Forces and potentials from energy bounds for ¹Σg⁺, ³Σu⁺ and ¹Σu⁺ in Li₂He₂⁸⁺ (line with spacings R, 2R/3 and R, R = 1 bohr)

Two electrons move in the continuum around fixed nuclei: Li(1), He(1), He(2) and Li(2) lie on a line in that order, with spacings R, 2R/3 and R, where R = 1. In atomic units Ĥ = h₁ + h₂ + 1/r₁₂, with h = −∇²/2 − 3/r_Li(1) − 2/r_He(1) − 2/r_He(2) − 3/r_Li(2). Energies omit the nuclear repulsion, 4/0.6667 + 2·6/1 + 2·6/1.6667 + 9/2.6667 ≈ 28.575. The point group is D∞h, of whose rotations about the z axis only multiples of 45° are used to sort the states. In each of the sectors ¹Σg⁺ (totally symmetric), ³Σu⁺ (transforming like z) and ¹Σu⁺, the levels are E₀ ≤ E₁ ≤ …, with each multiplet counted once. What does an enclosure of E₀ prove about the exact state?

Bounds are rounded outwards (lower ones and ρ down, upper ones up), and the factor 2λ + 2c − s is rounded up. Relative widths come from the printed numbers.

Certified lower bounds on the levels of h include −10.111 (1σg), −9.107 (1σu), −8.228 (2σg) and −5.857 (2σu). Their sums bound the levels of Ĥ, as the repulsion is positive. Bazley's projection, 1/r₁₂ ≥ (Q r₁₂ Q)⁻¹ with Q spanned by the pairs of 33 orbitals, restores part of it:

sector | some low configurations without repulsion | Bazley's E₀ ≥ | Bazley's E₁ ≥
¹Σg⁺ | (1σg)² −20.222, 1σg 2σg −18.339, (1σu)² −18.214 | −19.111 | −17.548
³Σu⁺ | 1σg 1σu −19.218, 1σu 2σg −17.335, 1σg 2σu −15.968 | −18.571 | −16.747
¹Σu⁺ | 1σg 1σu −19.218, 1σu 2σg −17.335, 1σg 2σu −15.968 | −18.148 | −16.073

A normalized ψ of K correlated Gaussians has λ = ⟨Ĥ⟩ and r = (Ĥ − λ)ψ. Even with half its kinetic energy, h is certified to stay above −16.6. So with T the electrons' kinetic energy and any s > 0, Ĥ + c ≥ (T + s)/2 for c = 33.2 + s/2. Given ρ ≤ E₁ and μ ≥ ⟨r|(Ĥ + c)⁻¹|r⟩, the weighted Temple inequality bounds λ − E₀ by ε = μ(ρ + c)/(ρ − λ). Where Bazley's bound on E₀ is closer, ε is the distance to that. The part χ of ψ orthogonal to the exact state lies above ρ and has ⟨χ|Ĥ − E₀|χ⟩ ≤ ε, so ‖χ‖² ≤ b = ε/(ρ − λ) and ⟨χ|T|χ⟩ ≤ τ = 2ε + (2λ + 2c − s)b. By hydrogen's inequality ⟨χ|1/r|χ⟩ ≤ ‖χ‖‖∇χ‖, its 1/r₁₂ is at most √(bτ), and its Σ1/r over both electrons twice that. For an operator A ≥ 0, √⟨A⟩ obeys the triangle inequality, so the exact mean lies between the two values (√⟨ψ|A|ψ⟩ ± √⟨χ|A|χ⟩)², once the larger is divided by 1 − b. Each step is rounded outwards, with μ covering the rounding of λ, and each ± has one more unit in its last digit for the rounding of the root before it.

¹Σg⁺ has ρ = −17.548, s = 5 and c = 35.7. Some smaller bases give:

K | λ | μ | ε | b | τ | √(T in ψ) ± √τ | exact T
32 | −19.051 | 0.0119 | 0.060 | 0.0400 | 1.26 | 2.53 ± 1.14 | [1, 15]
64 | −19.0560 | 0.00130 | 0.0157 | 0.0105 | 0.329 | 2.532 ± 0.575 | [3.8, 9.8]
128 | −19.05645 | 0.000110 | 0.00133 | 0.000882 | 0.0277 | 2.532 ± 0.168 | [5.5, 7.3]

At K = 256 (98 s), λ = −19.056492 and μ = 9.81×10⁻⁶. Rounding up, ε = 0.000119, b = 0.000119/1.508492 = 7.89×10⁻⁵, τ = 2·0.000119 + 28.29·7.89×10⁻⁵ = 0.00248 and √(bτ) = 0.000443.

A | mean in ψ | its root ± √(bound in χ) | exact mean | relative width
T | 6.41244 | 2.5323 ± 0.0499 | [6.16, 6.67] | 8.0%
1/r₁₂ | 0.99834 | 0.9992 ± 0.0212 | [0.956, 1.042] | 8.6%
Σ1/r_Li(1) | 2.20853 | 1.4861 ± 0.0299 | [2.12, 2.30] | 8.2%
Σ1/r_He(1) | 3.30403 | 1.8177 ± 0.0299 | [3.19, 3.42] | 7.0%

³Σu⁺ has ρ = −16.747, s = 5 and c = 35.7. Some smaller bases give:

K | λ | μ | ε | b | τ | √(T in ψ) ± √τ | exact T
32 | −18.5572 | 0.00714 | 0.0138 | 0.00763 | 0.252 | 2.774 ± 0.503 | [5.1, 10.9]
64 | −18.55976 | 0.000736 | 0.00770 | 0.00425 | 0.140 | 2.775 ± 0.376 | [5.7, 10.0]
128 | −18.560025 | 6.43×10⁻⁵ | 0.000673 | 0.000372 | 0.0123 | 2.775 ± 0.112 | [7.0, 8.4]

At K = 256 (98 s), λ = −18.5600467 and μ = 6.26×10⁻⁶. Rounding up, ε = 0.0000655, b = 0.0000655/1.8130467 = 3.62×10⁻⁵, τ = 2·0.0000655 + 29.28·3.62×10⁻⁵ = 0.00120 and √(bτ) = 0.000209.

A | mean in ψ | its root ± √(bound in χ) | exact mean | relative width
T | 7.70227 | 2.7753 ± 0.0348 | [7.51, 7.90] | 5.1%
1/r₁₂ | 0.62596 | 0.7912 ± 0.0146 | [0.603, 0.650] | 7.5%
Σ1/r_Li(1) | 2.67237 | 1.6347 ± 0.0206 | [2.60, 2.75] | 5.6%
Σ1/r_He(1) | 2.71352 | 1.6473 ± 0.0206 | [2.64, 2.79] | 5.5%

¹Σu⁺ has ρ = −16.073, s = 5 and c = 35.7. Some smaller bases give:

K | λ | μ | ε | b | τ | √(T in ψ) ± √τ | exact T
32 | −18.0871 | 0.0102 | 0.0609 | 0.0303 | 1.04 | 2.78 ± 1.03 | [3, 15]
64 | −18.0907 | 0.00112 | 0.0109 | 0.00541 | 0.186 | 2.778 ± 0.433 | [5.4, 10.4]
128 | −18.091144 | 0.000103 | 0.001002 | 0.000497 | 0.0171 | 2.779 ± 0.132 | [7.0, 8.5]

At K = 256 (96 s), λ = −18.0911787 and μ = 9.28×10⁻⁶. Rounding up, ε = 0.0000903, b = 0.0000903/2.0181787 = 4.48×10⁻⁵, τ = 2·0.0000903 + 30.22·4.48×10⁻⁵ = 0.00154 and √(bτ) = 0.000263.

A | mean in ψ | its root ± √(bound in χ) | exact mean | relative width
T | 7.72021 | 2.7785 ± 0.0394 | [7.50, 7.95] | 5.8%
1/r₁₂ | 1.00460 | 1.0023 ± 0.0164 | [0.971, 1.038] | 6.7%
Σ1/r_Li(1) | 2.49388 | 1.5792 ± 0.0231 | [2.42, 2.57] | 6.0%
Σ1/r_He(1) | 2.96317 | 1.7214 ± 0.0231 | [2.88, 3.05] | 5.7%

The total energy E is E₀ ∈ [λ − ε, λ] plus the centres' own 28.575. The virial theorem gives the force on a uniform stretch, −R dE/dR = E + ⟨T⟩:

state | E | E + ⟨T⟩ | dE/dR | the frame tends to
¹Σg⁺ | [9.5183, 9.5186] | [15.6783, 16.1886] | [−16.19, −15.67] | expand
³Σu⁺ | [10.0148, 10.0150] | [17.5248, 17.9150] | [−17.92, −17.52] | expand
¹Σu⁺ | [10.4837, 10.4839] | [17.9837, 18.4339] | [−18.44, −17.98] | expand

The exact means are ordered (with overlapping ones in braces) as follows.
T: ¹Σg⁺ < {¹Σu⁺, ³Σu⁺}
1/r₁₂: ³Σu⁺ < {¹Σg⁺, ¹Σu⁺}
Σ1/r_Li(1): ¹Σg⁺ < ¹Σu⁺ < ³Σu⁺
Σ1/r_He(1): ³Σu⁺ < ¹Σu⁺ < ¹Σg⁺